The ground-state spin of Fe₈ as a sulfide-bridged trigonal prism with both ends capped

Sites 1, 3, 5, 8 are Fe²⁺ (s = 2); sites 2, 4, 6, 7 are Fe³⁺ (s = 5/2). H = Σ J Sᵢ·Sⱼ over 15 bonds (model values, cm⁻¹):
J = 300 on 2–4, 6–7
J = 250 on 2–3, 5–6
J = 200 on 1–2, 1–4, 3–4, 4–7, 5–7, 6–8, 7–8
J = 150 on 1–3, 2–5, 3–6, 5–8
Without diagonalizing, which total spin from 0 to 18 has the least energy E(S)? M is the total Sᶻ.

Bounds, including those in the coupled state's steps, are rounded outwards (lower ones down, upper ones up). Differences and the percentage come from the printed bounds.

Lieb–Mattis fails on the loop 1–2–3–1, with its 3 antiferromagnetic bonds. A best collinear state turns 3, 4, 5, 8 down and frustrates 1–2, 3–4, 5–8, 6–7, for an energy −16200 + 2×4475 = −7250 and |M| = 1.

S(A) sums the spins on the sites A, and a ⊗ b → c gives the sizes of two spins and of their sum. In a coupled state Sᵢ acts as gᵢS(A) (projection theorem), with g = 1 at first. Joining A to B adds the energy K times the product S(A)·S(B), where K = Σ J gᵢgⱼ over the bonds between them:
  Align S(3,5) to 4: g = 1/2.
  Align S(4,8) to 9/2: g = 4/9 for s = 2 and 5/9 for s = 5/2.
  S₁ with S(4,8), 2 ⊗ 9/2 → 5/2: product (8.75 − 6 − 24.75)/2 = −11, K = 200×(5/9) = 1000/9, energy −11000/9; g scales by (6 − 11)/8.75 = −4/7 and 11/7.
  S₂ with S(3,5), 5/2 ⊗ 4 → 3/2: product (3.75 − 8.75 − 20)/2 = −12.5, K = 250×(1/2) + 150×(1/2) = 200, energy −2500; g scales by (8.75 − 12.5)/3.75 = −1 and 2.
  S(2,3,5) with S₆, 3/2 ⊗ 5/2 → 1: product (2 − 3.75 − 8.75)/2 = −5.25, K = 150 + 250 = 400, energy −2100; g scales by (3.75 − 5.25)/2 = −3/4 and 7/4.
  S(1,4,8) with S(2,3,5,6), 5/2 ⊗ 1 → 7/2: product (15.75 − 8.75 − 2)/2 = 2.5, K = 200×(−4/7)×(3/4) + 150×(−3/4)×(−4/7) + 300×(3/4)×(55/63) + 200×(−3/4)×(55/63) + 150×(−3/4)×(44/63) + 200×(44/63)×(7/4) = 13225/63, energy 66125/126; g scales by (8.75 + 2.5)/15.75 = 5/7 and 2/7.
  S(1…6,8) with S₇, 7/2 ⊗ 5/2 → 1: product (2 − 15.75 − 8.75)/2 = −11.25, K = 200×(275/441) + 200×(−3/14) + 300×(1/2) + 200×(220/441) = 16250/49, energy < −3730.8.
So min E ≤ −11000/9 − 2500 − 2100 + 66125/126 − 3730.8 < −9028.2, with S = 1. A matrix-product state certifies E(0) ≤ −9552. Any sector with a lower bound above that is out.

Split H − 740M into solvable pieces, whose minima add up to a lower bound. M′ is a piece's own M:
  −50 S₁·S₃ is least at 2 ⊗ 2 → 4: 50×(−4) = −200; likewise S₅·S₈
  30 S₂·S₅ − 40M′ is least at 5/2 ⊗ 2 → 1/2: 30×(−7) − 40×(1/2) = −230; likewise S₃·S₆
  140 S₄·S₇ − 140M′ is least at 5/2 ⊗ 5/2 → 0: 140×(−8.75) − 140×0 = −1225
  70 S₂·S(4,5) is least at 5/2 ⊗ 9/2 → 2: 70×(−13.75) = −962.5; likewise S₆·S(3,7)
  30 S₄·S(2,7) is least at 5/2 ⊗ 5 → 5/2: 30×(−15) = −450; likewise S₇·S(4,6)
  100 S(1,2,3,4)² − 600M′ is least at spin 2: 100×6 − 600×2 = −600; likewise S(5,6,7,8)²
  50 S(2,6)·S(3,5) − 100M′ is least at 5 ⊗ 4 → 1: 50×(−24) − 100×1 = −1300
Bonds in several pieces get their full J: 200 − 50 = 150 on 1–3; 200 + 50 = 250 on 2–3; 200 + 70 + 30 = 300 on 2–4; 70 + 50 + 30 = 150 on 2–5; 140 + 2×30 = 200 on 4–7 (and bonds equivalent by symmetry). The pieces' fields total 600 on 1, 8; 600 + 100 + 40 = 740 on 2, 3, 5, 6; 600 + 140 = 740 on 4, 7. The field missing on single spins costs at most 2×140×2 = 560. Subtract the squares' s(s+1) terms, 5900. The sum is −2×200 − 2×230 − 1225 − 2×962.5 − 2×450 − 2×600 − 1300 − 560 − 5900 = −13870, so at M = S, E(S) ≥ −13870 + 740S. That reaches −9552 at S ≈ 5.84, and excludes S ≥ 6.

A moment bound minimizes ⟨H⟩ requiring only ⟨O†O⟩ ≥ 0 for spin polynomials O of a given degree (at degree 3, scalars and vectors on connected sites), and that S² acts as S(S+1) in the moments used. Optimality adds two facts about a sector's lowest state: ⟨[H, Sᵢ·Sⱼ×Sₖ]⟩ = 0, and ⟨[O, [H, O]]⟩ ≥ 0 for O = Σ c Sᵢ·Sⱼ. Certified bounds on E(S) (costs are for S = 0), with a dash where one wasn't run:
S | multiplets | degree 1 (16 moments, <0.1 s) ≥ | degree 2 (230, 0.2 s) ≥ | + optimality (230, 0.2 s) ≥ | + degree 3 (1474, 6 s) ≥ | trial ≤
0 | 1650 | −11104.8 | −9698.8 | −9671.9 | −9564.2 | −9552.0
1 | 4735 | −11208.0 | −9712.2 | −9678.6 | −9561.3 | −9540.5
2 | 7221 | −11183.8 | −9654.4 | −9615.2 | −9489.9 | −9469.3
3 | 8844 | −11063.3 | −9510.3 | – | – | –
4 | 9500 | −10817.1 | −9213.8 | – | – | –
5 | 9250 | −10392.5 | −8684.1 | – | – | –
The spins not listed are already excluded.

Degree 1 removes none; degree 2 removes S = 3, 4 and 5; optimality removes none; degree 3 removes S = 2. E(0) is enclosed to 12.2 cm⁻¹ (0.13% of 9552). The bounds don't decide between S = 0 and 1. The trial energy for S = 1 is 11.5 cm⁻¹ above that for 0, and E(1) is enclosed to 20.8.

Uncertified, symmetrized ⟨Sᵢ·Sⱼ⟩ at S = 0 in the last relaxation (trial state in brackets), for one bond of each symmetry class: 0.75 (0.93) on 1–2, 0.24 (0.20) on 1–3, −5.43 (−5.49) on 1–4, −5.19 (−5.23) on 2–3, −3.34 (−3.44) on 2–4, −5.72 (−5.69) on 2–5, −0.25 (−0.16) on 3–4, −6.75 (−6.69) on 4–7.